19 + 10 unequal charges on the sphere S² with the Coulomb repulsion 1/r

29 classical particles lie on the unit sphere in ℝ³: 19 of kind A with charge q = 1 and 10 of kind B with charge q = 2. A pair at chord distance r has the energy qq′ times 1/r. Enclose the lowest total energy E₀.

Bounds are rounded outwards (lower ones down, upper ones up). Unless stated otherwise, gaps come from the printed bounds.

With t = x·y = 1 − r²/2, two unit charges have f(t) = 1/(2 − 2t)^(1/2). The zonal polynomials of S² are P₁ = t, P₂ = (3t² − 1)/2, P₃ = (5t³ − 3t)/2, P₄ = (35t⁴ − 30t² + 3)/8, … By the addition theorem, Σ_ij z_i z_j P_k(t_ij) ≥ 0 for any weights z.

First take z = q. Then any h = Σ c_k P_k ≤ f with c₁, c₂, … ≥ 0 gives E₀ ≥ [1521c₀ − 59h(1)]/2, as Σq = 39 and Σq² = 59. That is the Delsarte–Yudin problem for M = 1521/59 ≈ 25.78 equal particles. If their low multipoles vanished, a particle's partners would have Σ t^j = M⟨t^j⟩ − 1, with the uniform average ⟨t^j⟩, that is −1, 7.5932, −1, 4.1559, −1, 2.6828, … The best h of degree m touches f at the nodes t of their Gauss or Radau rule, with weights w, and proves 29.5 Σ w f. The table skips some m, and uses the unrounded t and w.
m | t (w) | f(t) | lower bound
1 | −0.040 (24.78) | 0.6933 | 506.7
2 | −1 (6.16), 0.277 (18.62) | 0.5000, 0.8318 | 547.7
3 | −0.598 (12.27), 0.506 (12.51) | 0.5594, 1.006 | 573.8
4 | −1 (2.7), −0.329 (12.5), 0.608 (9.57) | 0.5000, 0.6134, 1.129 | 584.9
5 | −0.790 (6.67), −0.067 (10.76), 0.678 (7.35) | 0.5285, 0.6846, 1.246 | 591.62
8 | −1 (0.45), −0.841 (3.86), −0.405 (7.08), 0.192 (7.81), 0.729 (5.58) | 0.5000, 0.5212, 0.5966, 0.7866, 1.358 | 595.31

A single h touches f at the same t for all pairs, whatever their charges. Instead give pairs of the kinds a and b their own h_ab = c_ab + Σ G_k[a, b] P_k ≤ f. If the matrices G_k are positive semidefinite, each multipole term T_k = ½ Σ_ij q_i q_j G_k[a_i, a_j] P_k(t_ij) is nonnegative, and E is a constant plus Σ_pairs qq′(f − h_ab) + Σ T_k. A certificate of degree 4, checked in interval arithmetic, is
h_AA = 0.85189 + 0.6089 P₁ + 0.3876 P₂ + 0.2237 P₃ + 0.0931 P₄
h_AB = 0.84879 + 0.5864 P₁ + 0.3581 P₂ + 0.1903 P₃ + 0.0698 P₄
h_BB = 0.84389 + 0.5648 P₁ + 0.3309 P₂ + 0.1624 P₃ + 0.0524 P₄
The G_k pass an exact positivity test, with determinants 4.2×10⁻⁵, 2.1×10⁻⁵, 0.00011, 6.4×10⁻⁶. The constant is qq′c_ab for each pair, less ½q² Σ_k G_k[a, a] for each particle:
E₀ ≥ 171 × 0.85189 + 380 × 0.84879 + 180 × 0.84389 − 9.5 × 1.3133 − 20 × 1.1105 = 585.42724.

Semidefinite programs give the best certificates. The middle columns are the dual optimum's nearest shell with at least 0.05 partners, as t (partners), and are uncertified.
degree | A around A | A around B | B around B | lower bound | seconds
1 | −0.013 (18) | −0.04 (19) | −0.067 (9) | 506.8 | 0.05
2 | 0.315 (14.06) | 0.278 (13.73) | 0.239 (7.07) | 547.8 | 0.08
4 | 0.659 (8.02) | 0.607 (6.12) | 0.551 (4.29) | 585.46 | 0.1
6 | 0.777 (4.88) | 0.708 (4.04) | 0.631 (3.11) | 595.36 | 0.2
9 | 0.814 (2.53) | 0.736 (5.23) | 0.632 (1.55) | 597.225 | 0.4
15 | 0.811 (2.25) | 0.741 (5.48) | 0.651 (0.99) | 597.362 | 0.8
24 | 0.811 (2.25) | 0.741 (5.48) | 0.65 (0.98) | 597.364 | 1.2

The best of 800 numerical descents (point group C1) has its nearest pairs in these ranges (up to four in a row).
pairs | t (partners) | energy of all such pairs
A around A | 0.84 to 0.7 (3.26), 0.64 to 0.3 (4), 0.22 to −0.05 (2.32), −0.11 to −0.98 (8.42) | 148.812
A around B | 0.77 to 0.7 (3.7), 0.62 (0.1), 0.41 to 0.13 (4.2), 0.06 to −0.04 (1.9) | 306.297
B around B | 0.67 to 0.63 (2.4), 0.24 to 0.06 (2.2), −0.09 (0.2), −0.16 to −0.2 (0.8) | 142.486
So 597.364 ≤ E₀ ≤ 597.595. Relative to the correlation energy (the 133.4 saved over random positions), the gap is 1.7% with a single h of degree 8, and with matrices 68% at degree 1, 37% at 2, 9.1% at 4, 1.7% at 6, 0.28% at 9, 0.17% at 15 and 0.17% at 24.

From unrounded values, the last gap comes from f − h on AA pairs (24%), f − h on AB pairs (15%), T₁ (10%), T₁₀ (7%) and other terms, each no larger (44% in all). In the degree-24 certificate, the top eigenvectors of G₁, G₂, …, times the charges, weight a B 1.87, 1.75, 1.6, 1.41, 1.17, 0.89, 0.53, 0.04 times as much as an A, against the charge ratio 2.